Finite-size gap criteria for a 6-state chain with a matrix-product ground state

On an infinite chain with the states |0⟩, |1⟩, |2⟩, |3⟩, |4⟩, |5⟩, Ω has amplitudes ⋯A(s₁)A(s₂)⋯, where
A(0) = [[1,0,0], [0,1,0], [0,0,0]]
A(1) = [[0,0,1], [0,0,0], [0,0,0]]
A(2) = [[1,0,0], [0,−1,0], [0,0,−1]]
A(3) = [[0,0,0], [0,0,0], [0,1,0]]
A(4) = [[0,1,0], [0,0,−2], [0,0,0]]
A(5) = [[0,0,0], [1,0,0], [0,0,0]]
In H = Σhᵢ, each h projects 2 adjacent sites on the kernel of their density matrix in Ω. Bound the bulk gap Δ.

All bounds are rounded outwards (lower ones down, upper ones up). The percentage width comes from the printed bounds, as does the percentage after “at least”, which is rounded down.

The entries of A(s₁)A(s₂) give the 2-site states that occur in Ω:
(1,1): |00⟩ + |02⟩ + |20⟩ + |22⟩ + |45⟩
(1,2): |04⟩ + |13⟩ + |24⟩ + |40⟩ − |42⟩
(1,3): |01⟩ − |12⟩ + |21⟩ − 2|44⟩
(2,1): |05⟩ − |25⟩ + |50⟩ + |52⟩
(2,2): |00⟩ − |02⟩ − |20⟩ + |22⟩ − 2|43⟩ + |54⟩
(2,3): −2|04⟩ + 2|24⟩ + 2|42⟩ + |51⟩
(3,1): |35⟩
(3,2): −|23⟩ + |30⟩ − |32⟩
(3,3): |22⟩ − 2|34⟩
They span 9 of 36 dimensions. Products of length 2 span all 3×3 matrices and 3 sites have exactly 9 zero-energy states. So on any longer stretch those differ only by their end indices, and Ω is the infinite chain's only one. The range of h is the orthogonal complement, spanned by these vectors:
|03⟩; |10⟩; |11⟩; |14⟩; |15⟩; |31⟩; |33⟩; |41⟩; |53⟩; |55⟩
|02⟩ − |20⟩; |00⟩ − |02⟩ + |43⟩; |00⟩ − |45⟩ − |54⟩; |02⟩ − |45⟩ + |54⟩; |00⟩ + |02⟩ − 2|22⟩ − |34⟩ − |43⟩
|01⟩ + |12⟩; |01⟩ − |21⟩; |01⟩ + |21⟩ + |44⟩
|04⟩ + |42⟩; |13⟩ − |40⟩; |04⟩ − |13⟩ + |24⟩ − |40⟩; |04⟩ − |13⟩ + 2|51⟩
|05⟩ + |25⟩; |05⟩ − |50⟩; |05⟩ − |52⟩
|23⟩ + |30⟩; |23⟩ − |32⟩

H² is H plus anticommutators, and only those of overlapping terms can be negative. Projectors obey {h₁,h₂} ≥ −c(h₁ + h₂), where c² is the largest eigenvalue x < 1 of h₁h₂. Its distinct blocks with such an x above 0:
On the 39 states connected to |000⟩ h₁ and h₂ have ranks 26 and 26; x = 0.420
On the 28 states connected to |001⟩ h₁ and h₂ have ranks 21 and 21; x = 0.588
On the 36 states connected to |003⟩ h₁ and h₂ have ranks 25 and 25; x = 0.355
On the 39 states connected to |004⟩ h₁ and h₂ have ranks 28 and 28; x = 0.616
On the 7 states connected to |011⟩ h₁ and h₂ have ranks 6 and 6; (49x − 1)(x − 1)⁵ = 0; x = 1/49
On the 16 states connected to |014⟩ h₁ and h₂ have ranks 13 and 13; (x − 1)¹⁰(182329x² − 85583x + 820) = 0; x = 0.460
On the 6 states connected to |053⟩ h₁ and h₂ have ranks 5 and 5; (12x − 1)(x − 1)⁴ = 0; x = 1/12
On the 5 states connected to |233⟩ h₁ and h₂ have ranks 4 and 4; (9x − 1)(x − 1)³ = 0; x = 1/9
On the 5 states connected to |235⟩ h₁ and h₂ have ranks 2 and 3; (6x − 1)(x − 1) = 0; x = 1/6
So c ≤ 0.785: H² ≥ (1 − 2c)H has coefficient −0.57 and fails.

Finite-size criteria. Let εₘ be the least nonzero level of m consecutive terms. Here ε₃ ≥ 0.2113, so for weights wⱼ the translates of (Σwⱼhⱼ)² sum to at least ε₃(Σwⱼ)²H/3, by Cauchy–Schwarz. That sum counts the products of terms n apart with weight qₙ = Σwⱼwⱼ₊ₙ. Compared with q₁H², it lacks only products of commuting terms, which are ≥ 0, and h² = h bounds its excess.
Knabe's flat weights: w = (1, 1, 1), q = (3, 2, 1), so 2H² + H ≥ (3²/3)·0.2113H, which is empty unless ε₃ > 1/3.
Gosset and Mozgunov's j(m + 1 − j): w = (3, 4, 3), q = (34, 24, 9), so 24H² + 10H ≥ (10²/3)·0.2113H, which is empty unless ε₃ > 3/10.

The transfer map E(X) = ΣA(s)XA(s)ᵀ is [[2,1,1], [1,2,4], [0,1,1]] on X₁₁,X₂₂,X₃₃, [[0,−2], [0,1]] on X₁₂,X₂₃ (likewise transposed) and −1 on X₁₃ (likewise transposed). From (x + 1)²x²(x − 1)²(x − 4)(x² − x − 1) = 0 its top eigenvalue is λ = 4, with left eigenvector L = diag(1, 2, 3) and right R = diag(2, 3, 1). The next in modulus is 1.618, so the correlation length is 1.10.

One site has density matrix [[8,0,−4,0,0,0], [0,1,0,0,0,0], [−4,0,11,0,0,0], [0,0,0,9,0,0], [0,0,0,0,11,0], [0,0,0,0,0,4]]/44. A single mode Σₓe^(ikx)(Oₓ − ⟨O⟩)Ω is orthogonal to Ω, so Δ is at most its energy f/S, where f and S are the Fourier sums over all x of ⟨O₀†HOₓ⟩ and of the connected Cₓ = ⟨O₀†Oₓ⟩. The 9 best distinct bounds from the |s⟩⟨t|, with k the best multiple of π/2 or π/3 for each O:
O | ⟨O⟩ | C₀, C₁, C₂ | f | k | S | Δ ≤
|2⟩⟨1| | 0 | 1/44, −1/176, 1/704 | 0.02961 − (27/4642) cos k | π | 5/132 | 0.936
|2⟩⟨3| | 0 | 9/44, 9/176, 9/704 | 0.246 + (315/4642) cos k | 0 | 15/44 | 0.921
|3⟩⟨2| | 0 | 1/4, 9/176, 9/704 | 0.3223 + (118/2321) cos k | 0 | 17/44 | 0.966
|3⟩⟨3| | 9/44 | 315/1936, −81/1936, 9/968 | 0.166 − (3/44) cos k | π | 81/304 | 0.879
|4⟩⟨0| | 0 | 2/11, 3/176, 0 | 0.1778 − 0.01541 cos k | 0 | 19/88 | 0.753
|4⟩⟨2| | 0 | 1/4, 5/176, 1/176 | 0.2465 + 0.0005418 cos k | 0 | 85/264 | 0.768
|4⟩⟨3| | 0 | 9/44, 0, 0 | 0.2038 + (45/2684) cos k | π | 9/44 | 0.915
|4⟩⟨5| | 0 | 1/11, 0, 0 | 0.0895 + (20/671) cos k | π | 1/11 | 0.657
|5⟩⟨5| | 1/11 | 10/121, −1/121, −5/1936 | 0.0951 − (1/22) cos k | 0 | 76/1331 | 0.870
Optimizing a plane wave of one tensor B that replaces the A's on 1, 2 sites (45, 270 parameters, 0.1 s) gives Δ ≤ 0.256, 0.243 at k = 0.

The lower bounds from each length follow, but no length makes a finite-size criterion positive. A semidefinite program also finds a γ for which H² − γH splits into positive m-term pieces and positive distant products, so Δ ≥ γ.
m | largest matrix | εₘ ≥ | unknowns in the program | γ | seconds
2 | 39 | 0.2153 | 50 | 0.00932 | 0.1
3 | 225 | 0.2113 | 2602 | 0.223 | 9

So 0.223 ≤ Δ ≤ 0.243, a width of 8.2% of the upper bound. The level ε₃ ≤ 0.2114, with 9, 51, 40% of its energy on successive terms, lies at least 5.2% below Δ: the ends put it inside the bulk gap.